Slicing a valley into transverse oscillators

(a) A particle in two dimensions has H = −∇² + V with V = x⁴/2 + (y − x/4)² (ħ²/2m = 1). E₀ is its lowest energy. Bound E₀ from below by solving for y at fixed x, and from above by a trial state.
(b) As in (a), with V = 2x⁴ + (y − x/4)².
(c) As in (a), with V = 3x⁴ + (y − x/4)².

Bounds are rounded outwards (lower ones down, upper ones up). Gaps and percentages come from the rounded numbers as printed.

(a) At fixed x the y oscillator has energy at least 1. So E₀ is at least the lowest level of a particle on the line, for which now V = x⁴/2 + 1. Its ground state is even, so work on x > 0. For real W(x), integrating ‖ψ′ + Wψ‖² by parts gives H = A†A + U, with A = d/dx + W and U = V + W′ − W² (W(0) = 0 leaves no boundary term). As A†A ≥ 0, E₀ ≥ inf U, and a number lies under U if the difference can be written with no negative term.

With W = ax, U = x⁴/2 − a²x² + a + 1, and inf U is largest near a = 0.793. For W = 2x/3,
  W′ = 2/3 and W² = 4x²/9
  U = x⁴/2 − 4x²/9 + 5/3
  U − 127/81 = x⁴/2 − 4x²/9 + 8/81 = (1/2)(x² − 4/9)² ≥ 0
so E₀ ≥ 127/81 > 1.567.

With W = bx² + ax, U = (1/2 − b²)x⁴ − 2abx³ − a²x² + 2bx + a + 1, and inf U is largest near a = 0.750 and b = 0.250. For W = x²/4 + 3x/4,
  W′ = x/2 + 3/4 and W² = x⁴/16 + 3x³/8 + 9x²/16
  U = 7x⁴/16 − 3x³/8 − 9x²/16 + x/2 + 7/4
  U − 7/4 = 7x⁴/16 − 3x³/8 − 9x²/16 + x/2 = x(x − 1)²(7x/16 + 1/2) ≥ 0
so E₀ ≥ 7/4 = 1.75.

Upper bound, in the plane. Under ψ², let x and y − κx/4 be independent Gaussians with variances α and β, and means 0. The Gaussian has ⟨H⟩ = 1/(4α) + 1/(4β) + κ²/(64β) + 3α²/2 + β + α(1 − κ)²/16, and α = 5/12, β = 1/2 and κ = 5/12 give E₀ ≤ 3/5 + 1/2 + 25/4608 + 25/96 + 1/2 + 245/27648 < 1.875.

So 1.750 ≤ E₀ ≤ 1.875, a gap of 6.7% of the zero-point energy. Numerically (uncertified) E₀ ≈ 1.8564. On the same scale the lower bounds 1.567 and 1.750 miss it by 16% and 5.7%, and the upper by 1.0%. The problem on the line has its level near 1.8416, so slicing causes 14% of the best lower bound's miss.

(b) At fixed x the y oscillator has energy at least 1. So E₀ is at least the lowest level of a particle on the line, for which now V = 2x⁴ + 1.

With W = ax, U = 2x⁴ − a²x² + a + 1, and inf U is largest near a = 1.26. For W = 4x/3,
  W′ = 4/3 and W² = 16x²/9
  U = 2x⁴ − 16x²/9 + 7/3
  U − 157/81 = 2x⁴ − 16x²/9 + 32/81 = 2(x² − 4/9)² ≥ 0
so E₀ ≥ 157/81 > 1.938.

With W = bx² + ax, U = (2 − b²)x⁴ − 2abx³ − a²x² + 2bx + a + 1, and inf U is largest near a = 1.19 and b = 0.500. For W = x²/2 + 19x/16,
  W′ = x + 19/16 and W² = x⁴/4 + 19x³/16 + 361x²/256
  U = 7x⁴/4 − 19x³/16 − 361x²/256 + x + 35/16
  U − 35/16 = 7x⁴/4 − 19x³/16 − 361x²/256 + x = (7/4)x²(x − 3/4)² + (23/16)x(x − 5/6)² + x²/768 + x/576 ≥ 0
so E₀ ≥ 35/16 > 2.187.

Upper bound, in the plane. The Gaussian has ⟨H⟩ = 1/(4α) + 1/(4β) + κ²/(64β) + 6α² + β + α(1 − κ)²/16, and α = 7/24, β = 1/2 and κ = 1/3 give E₀ ≤ 6/7 + 1/2 + 1/288 + 49/96 + 1/2 + 7/864 = 14389/6048 < 2.380.

So 2.187 ≤ E₀ ≤ 2.380, a gap of 8.2% of the zero-point energy. Numerically (uncertified) E₀ ≈ 2.3473. On the same scale the lower bounds 1.938 and 2.187 miss it by 17% and 6.8%, and the upper by 1.4%. The problem on the line has its level near 2.3360, so slicing causes 7.0% of the best lower bound's miss.

(c) At fixed x the y oscillator has energy at least 1. So E₀ is at least the lowest level of a particle on the line, for which now V = 3x⁴ + 1.

With W = ax, U = 3x⁴ − a²x² + a + 1, and inf U is largest near a = 1.44. For W = 3x/2,
  W′ = 3/2 and W² = 9x²/4
  U = 3x⁴ − 9x²/4 + 5/2
  U − 133/64 = 3x⁴ − 9x²/4 + 27/64 = 3(x² − 3/8)² ≥ 0
so E₀ ≥ 133/64 > 2.078.

With W = bx² + ax, U = (3 − b²)x⁴ − 2abx³ − a²x² + 2bx + a + 1, and inf U is largest near a = 1.36 and b = 0.612. For W = 7x²/10 + 27x/20,
  W′ = 7x/5 + 27/20 and W² = 49x⁴/100 + 189x³/100 + 729x²/400
  U = 251x⁴/100 − 189x³/100 − 729x²/400 + 7x/5 + 47/20
  U − 47/20 = 251x⁴/100 − 189x³/100 − 729x²/400 + 7x/5 = (251/100)x²(x − 3/4)² + (15/8)x(x − 69/80)² + 53x/10240 ≥ 0
so E₀ ≥ 47/20 = 2.35.

Upper bound, in the plane. The Gaussian has ⟨H⟩ = 1/(4α) + 1/(4β) + κ²/(64β) + 9α² + β + α(1 − κ)²/16, and α = 1/4, β = 1/2 and κ = 1/2 give E₀ ≤ 1 + 1/2 + 1/128 + 9/16 + 1/2 + 1/256 = 659/256 < 2.575.

So 2.350 ≤ E₀ ≤ 2.575, a gap of 8.9% of the zero-point energy. Numerically (uncertified) E₀ ≈ 2.5397. On the same scale the lower bounds 2.078 and 2.350 miss it by 18% and 7.5%, and the upper by 1.4%. The problem on the line has its level near 2.5293, so slicing causes 5.5% of the best lower bound's miss.